Bose–Hubbard model on the four-dimensional hypercubic lattice at fixed chemical potential: moment bootstrap

Each site of the infinite four-dimensional hypercubic lattice holds any number of bosons, n = b†b. A site has 8 neighbours.
H = −Σ_⟨ij⟩ (b_i†b_j + h.c.) + 3 Σ n_i(n_i − 1) + 3 Σ n_i.
Bound e, the lowest energy per site over all particle numbers.

Bounds and proved ranges are rounded outwards (lower ends down, upper ends up). Gaps come from the rounded bounds.

For a first lower bound, dropping (b_i − b_j)†(b_i − b_j) ≥ 0 from every bond leaves 3n(n − 1) − 5n on each site. For n = 0, 1, 2, … this convex function starts 0, −5, −4, 3, so e ≥ −5.

Trial states give the upper bounds −2.634 from a mean-field product with ⟨n⟩ = 1.02 and |⟨b⟩| = 0.98; −2.643 from a product of clusters of 4 sites.

The bootstrap works with the moments of a large periodic lattice's ground state, which stays a ground state when averaged over the space group, complex conjugation and the global phase. Let 1 be a neighbour of site 0, and average over the choices. Then
e = 3⟨n⟩ + 3⟨b†²b²⟩ − 8⟨b₀†b₁⟩.
Minimizing this under constraints that the ground state obeys gives a lower bound. For any operators O, the matrix ⟨O†O′⟩ is positive (positivity), and ⟨[H, O]⟩ = 0 (stationarity). As no O can lower the energy, the matrix G(O, O′) = ½⟨O†[H, O′] + O′†[H, O]⟩ is positive too (stability). For example,
G(b, b) = −3⟨n⟩ − 6⟨b†²b²⟩ + 8⟨b₀†b₁⟩
G(b†, b†) = 3 + 15⟨n⟩ + 6⟨b†²b²⟩ − 8⟨b₀†b₁⟩
G(n, n) = 8⟨b₀†b₁⟩
G(b², b²) = −12⟨b†²b²⟩ − 12⟨b†³b³⟩ + 16⟨b₀†²b₀b₁⟩
G(b†b², b†b²) = −9⟨b†²b²⟩ − 21⟨b†³b³⟩ − 6⟨b†⁴b⁴⟩ + 16⟨b₀†²b₀b₁⟩ + 8⟨b₀†³b₀²b₁⟩
G(b†², b†²) = 24 + 120⟨n⟩ + 84⟨b†²b²⟩ + 12⟨b†³b³⟩ − 32⟨b₀†b₁⟩ − 16⟨b₀†²b₀b₁⟩
G(b, b†b²) = −9⟨b†²b²⟩ − 6⟨b†³b³⟩ + 8⟨b₀†²b₀b₁⟩

The first rung is positivity for the operators 1, b₀², b₀³, and b, b† and n on site 0 and its 8 neighbours. Later rungs add stationarity and stability, which grow with the moments in use, and these groups of operators with their adjoints (not counting any that the first rung has):
hops (16 operators): b_i†b_j, n_j on bonds at site 0
cubics (82 operators): b_i, n_i b_i, n_i b_j, b_i†b_j² on the hops' bonds
pairs (33 operators): b_i², b_i b_j there
quartics (49 operators): b_i†²b_i², b_i†²b_i b_j, n_i n_j there
integers: ⟨O†(n₀ − m)(n₀ − m − 1)O′⟩ is positive, for m = 0…3 and O of degree 2 or less
Each dual certificate is checked in interval arithmetic. Its residual is controlled by a priori bounds ⟨b†ᵏbᵏ⟩ ≤ 1.9, 2.5, 4.4, 8.4, … for k = 1, 2, …, which follow from G(bᵏ, bᵏ) ≥ 0.

Each row keeps the earlier constraints. Where there was a choice, the first column shows the gap that each candidate would leave, and the best was taken. Gaps to −2.643 are relative to the size of the best trial state's hopping energy, which is 7.73.
gap if added | added | moments | largest matrix | e ≥ | gap | seconds (other candidates excluded)
– | first rung | 9 | 10 | −5.334 | 35% | 0.03
– | stationarity and stability | 15 | 10 | −5.334 | 35% | 0.04
hops 5.7%, cubics 6.5%, pairs 35%, quartics 28%, integers 30% | hops | 58 | 26 | −3.086 | 5.7% | 0.1
cubics 3.2%, pairs 5.0%, quartics 3.2%, integers 5.7% | cubics | 81 | 50 | −2.890 | 3.2% | 0.2
pairs 3.0%, quartics 2.6%, integers 3.0%* | quartics | 355 | 75 | −2.847 | 2.6% | 3
pairs 2.6%, integers 2.6% | pairs | 355 | 75 | −2.847 | 2.6% | 3
– | integers | 355 | 75 | −2.846 | 2.6% | 3
The last rung has 25 stationarity equations. Its gap is 5.8% without stability, 3.7% without hops, 3.0%* without quartics, 2.9% without cubics and still 2.6% without any one of stationarity, pairs or integers. An asterisk means that the solver stalled short of the optimum, and the entry is the best that was certified with those constraints or some of them.

Some optimal moments of the first and last rungs follow. They are uncertified, and quantities at an optimum use their unrounded values. Extremizing a moment on the last rung, with the energy held below the best trial state's, proves a range for it. A dash marks a first-rung moment that isn't in e.
moment | first rung | last rung | proved range
⟨n⟩ | 1.33 | 1.05 | 0.88 to 1.11
⟨b†²b²⟩ | 0.44 | 0.67 | 0.45 to 0.77
⟨b₀†b₁⟩ | 1.33 | 1.00 | 0.83 to 1.06
⟨n₀n₁⟩ | – | 1.02 | 0.73 to 1.15
⟨b†³b³⟩ | – | 0.26 | 0.12 to 0.34
At the last optimum, G(b, b†b²)² ≤ G(b, b) G(b†b², b†b²) reads 1.21² ≤ 0.830 × 3.89. The bounds leave open whether the density is exactly 1. Maximizing e under the same constraints, with no trial state, gives e ≤ 0.001. In all, −2.846 ≤ e ≤ −2.643. Fitted to the last rung's moments, the operator A ≈ b₀ + 0.3n₀b₀ − 0.14 Σ_j b_j + 0.0079n₀ Σ_j b_j − 0.026 Σ_j n_j b_j has ⟨A†A⟩ = 0.000011 before rounding, against 1.0 for its first term alone, so its square is a nearly tight constraint.

With stationarity, stability, hops, cubics and quartics added, at other chemical potentials:
coefficient of Σ n | e ≥ | trial state's e | ⟨n⟩
6 | −0.55 | −0.44 | 0.27 to 0.54
9/2 | −1.49 | −1.32 | 0.57 to 0.83
3/2 | −4.63 | −4.37 | 1.16 to 1.38
0 | −6.81 | −6.51 | 1.44 to 1.65